Ising model on the fcc lattice, with J₁, J₄, J₅ and J₆

The infinite fcc lattice consists of the integer points (x, y, z) with x + y + z even, with metric R² = x² + y² + z². Each site has a spin σ = ±1, and H = Σ J σᵢσⱼ, counting each pair once, with couplings labelled by symmetry class.

class | R² | example | pairs per site
1 | 2 | (0,0,0) to (1,1,0) | 6
4 | 8 | (0,0,0) to (2,2,0) | 6
5 | 10 | (0,0,0) to (3,1,0) | 12
6 | 12 | (0,0,0) to (2,2,2) | 4

Bound the ground-state energy per site, E₀, for (J₁, J₄, J₅, J₆) = (4, 2, 1, 1), (−8, 6, −2, 3) and (3, −1, 1, 1).

With spatial averages C = ⟨σᵢσⱼ⟩, the energy per site is E = 6J₁C₁ + 6J₄C₄ + 12J₅C₅ + 4J₆C₆. An inequality that holds in every state of a small cluster can be averaged over all the cluster's symmetry images. That makes it a linear constraint on these moments in any configuration, periodic or not. Below, a, b, c, … are the values on a cluster's sites, in order, and brackets give the classes of their pairs. Each step adds a constraint that the last optimum violates, and minimizes E again. The steps were picked from a wider search, with the final certificate known.

For (4, 2, 1, 1), E = 24C₁ + 12C₄ + 12C₅ + 4C₆. Term by term, E ≥ −52 at the moments (C₁, C₄, C₅, C₆) = (−1, −1, −1, −1).
On the equilateral triangle a (0,0,0), b (1,1,0), c (1,0,1) [all pairs in class 1], ⟨(a+b+c)²⟩ = 3 + 6C₁ ≥ 1, as the sum is odd, so L₁ = 1 + 3C₁ ≥ 0. It was −2 at the last optimum; now linear programming gives E ≥ −36 at (−1/3, −1, −1, −1).
On the equilateral triangle a (2,0,0), b (0,2,0), c (0,0,2) [all pairs in class 4], (a+b+c)² ≥ 1 gives L₂ = 1 + 3C₄ ≥ 0. It was −2; now E ≥ −28 at (−1/3, −1/3, −1, −1).
On (0,0,0), (3,1,0), (0,1,1) [ac in class 1; ab, bc in 5], (a+b+c)² ≥ 1 gives L₃ = 1 + C₁ + 2C₅ ≥ 0. It was −4/3; now E ≥ −20 at (−1/3, −1/3, −1/3, −1).
The certificate is E + 20 = 6L₁ + 4L₂ + 6L₃ + 4(1 + C₆), in which no term is negative. From above, a search of periodic cells suggests σ = −1 only where 2x + z ≡ 0, 1 mod 4 (4-site cell, chalcopyrite-like order). Per cell 16 of 24, 16 of 24, 32 of 48 and 16 of 16 pairs are antiparallel, which matches the optimum, so E₀ = −20.
Relative to the ordering energy (a uniformly random configuration’s energy minus this one’s), 20, the gap went 160%, 80%, 40%, 0, and dropping one constraint reopens it to 60% (L₁), 40% (L₂) or 40% (L₃). For general couplings the multipliers are 2J₁ − 2J₅ on L₁, 2J₄ on L₂, 6J₅ on L₃ and 4J₆ on (1 + C₆). Varying J₅ alone, the proof holds for 0 ≤ J₅ ≤ 4.

For (−8, 6, −2, 3), E = −48C₁ + 36C₄ − 24C₅ + 12C₆. With L₁ to L₃, E ≥ −96 at (1, −1/3, 1, −1).
On (0,0,0), (1,1,0), (2,2,0) [ab, bc in 1; ac in 4], (a−b+c)² ≥ 1 gives L₄ = 1 − 2C₁ + C₄ ≥ 0. It was −4/3; now E ≥ −64 at (1/3, −1/3, 1, −1).
On (0,0,0), (3,1,0), (1,3,0) [bc in 4; ab, ac in 5], (b+c−a)² ≥ 1 gives L₅ = 1 + C₄ − 2C₅ ≥ 0. It was −4/3; now E ≥ −48 at (1, 1, 1, −1).
The certificate is E + 48 = 24L₄ + 12L₅ + 12(1 + C₆). Take σ = −1 only where z ≡ 0, 1 mod 4 (4-site cell). Per cell 8 of 24, 16 of 24, 16 of 48 and 16 of 16 pairs are antiparallel, and the moments are (1/3, −1/3, 1/3, −1), so E₀ = −48.
Relative to the ordering energy, 48, the gap went 100%, 33%, 0, and dropping one constraint reopens it to 67% (L₄) or 33% (L₅). The simpler choice of σ = +1 everywhere has moments (1, 1, 1, 1), so the certificate's nonzero term is 1 + C₆ = 2, and it lies 12·2 = 24 above the lower bound.

For (3, −1, 1, 1), E = 18C₁ − 6C₄ + 12C₅ + 4C₆. With L₁ to L₅, E ≥ −20 at (−1/3, 1, −1/3, −1).
On the tetrahedron a (0,0,0), b (2,0,2), c (0,2,0), d (3,1,0) [ab in 4; cd, da in 5; bc in 6], one of a = b, b ≠ c, c ≠ d, d ≠ a must fail. Their failure rates obey (1 − C₄)/2 + (1 + C₆)/2 + 2(1 + C₅)/2 ≥ 1, or L₆ = 2 − C₄ + 2C₅ + C₆ ≥ 0. It was −2/3; now E ≥ −52/3 at (−1/3, 1, −1/3, −1/3).
On (0,0,0), (2,2,0), (0,0,2) [ac in a further class 2, with R² = 4; ab in 4; bc in 6], (b+c−a)² ≥ 1 gives 1 − C₄ + C₆ − C₂ ≥ 0. On a (2,1,−1), b (0,0,0), c (2,2,0), d (1,0,1), e (0,1,1) [ac, bd, be, de in 1; ab, ad, cd, ce in a further class 3, with R² = 6; ae, bc in 4], ⟨(b+d+e−a−c)²⟩ = 5 + 8C₁ − 4C₄ − 8C₃ ≥ 1, so 1 + 2C₁ − C₄ − 2C₃ ≥ 0. On a (0,−1,−1), b (1,−1,0), c (0,0,0), d (2,0,0), e (1,1,0), f (1,0,1), g (2,1,1) [ab, ac, bc, bd, bf, ce, cf, de, df, dg, ef, eg, fg in 1; be, cd in 2; ad, ae, af, bg, cg in 3; ag in 6], ⟨(a+b+c+d+e+f+g)²⟩ = 7 + 26C₁ + 2C₆ + 4C₂ + 10C₃ ≥ 1, so 3 + 13C₁ + C₆ + 2C₂ + 5C₃ ≥ 0. Adding these three with weights 4, 5 and 2 cancels C₂ and C₃ and leaves 15 + 36C₁ − 9C₄ + 6C₆ ≥ 0, or L₇ = 5 + 12C₁ − 3C₄ + 2C₆ ≥ 0. It was −8/3; now E ≥ −100/7 at (−1/7, 1, −3/7, −1/7).
On a (1,0,−1), b (0,1,−1), c (1,−1,0), d (2,0,0), e (−1,1,0), f (0,2,0), g (2,2,0), k (0,−1,1), l (−1,0,1), m (2,1,1), o (1,2,1), p (0,0,2), r (2,0,2), s (1,1,2), t (0,2,2), add these lines, whose means follow the arrows:
  8(dm + fo + ps) + 6(ab + ck + el) − 2(ad + bf + cd + ef + kp + lp + mo + ms + os) → 24C₁
  −(ao + bm + cs + es + km + lo) − 2(al + bk + ce + df + dp + fp) → −18C₄
  7(ap + as + bp + bs + cf + co + de + dl + em + fk + ko + lm) → 84C₅
  4(dt + fr + gp) → 12C₆
  4(ag + bg + cr + et + gs + kr + lt + mt + or) − (ae + af + ak + bc + bd + bl + cl + cp + dk + ek + ep + fl) − 2(am + bo + cm + do + ds + eo + fm + fs + ks + ls + mp + op) → 0, in class 3
Over 2¹⁵ states the least sum is −42, so L₈ = 7 + 4C₁ − 3C₄ + 14C₅ + 2C₆ ≥ 0. It was −20/7; now E ≥ −12 at (−1/3, 1, −1/3, 1).
The certificate is E + 12 = (2/7)L₁ + (8/7)L₇ + (6/7)L₈. Take σ = −1 only where y ≡ 0 mod 2 (2-site cell, L1₀ order). Per cell 8 of 12, 0 of 12, 16 of 24 and 0 of 8 pairs are antiparallel, which matches the optimum, so E₀ = −12.
Relative to the ordering energy, 12, the gap went 67%, 44%, 19%, 0, and dropping one constraint reopens it to 36% (L₇) or 19% (L₈). Dropping just L₁ costs nothing. The simpler choice of σ = +1 everywhere has moments (1, 1, 1, 1), so the certificate's nonzero terms are L₁ = 4, L₇ = 16 and L₈ = 24, and it lies (2/7)·4 + (8/7)·16 + (6/7)·24 = 40 above the lower bound.

The searches whose results were kept took 3 s.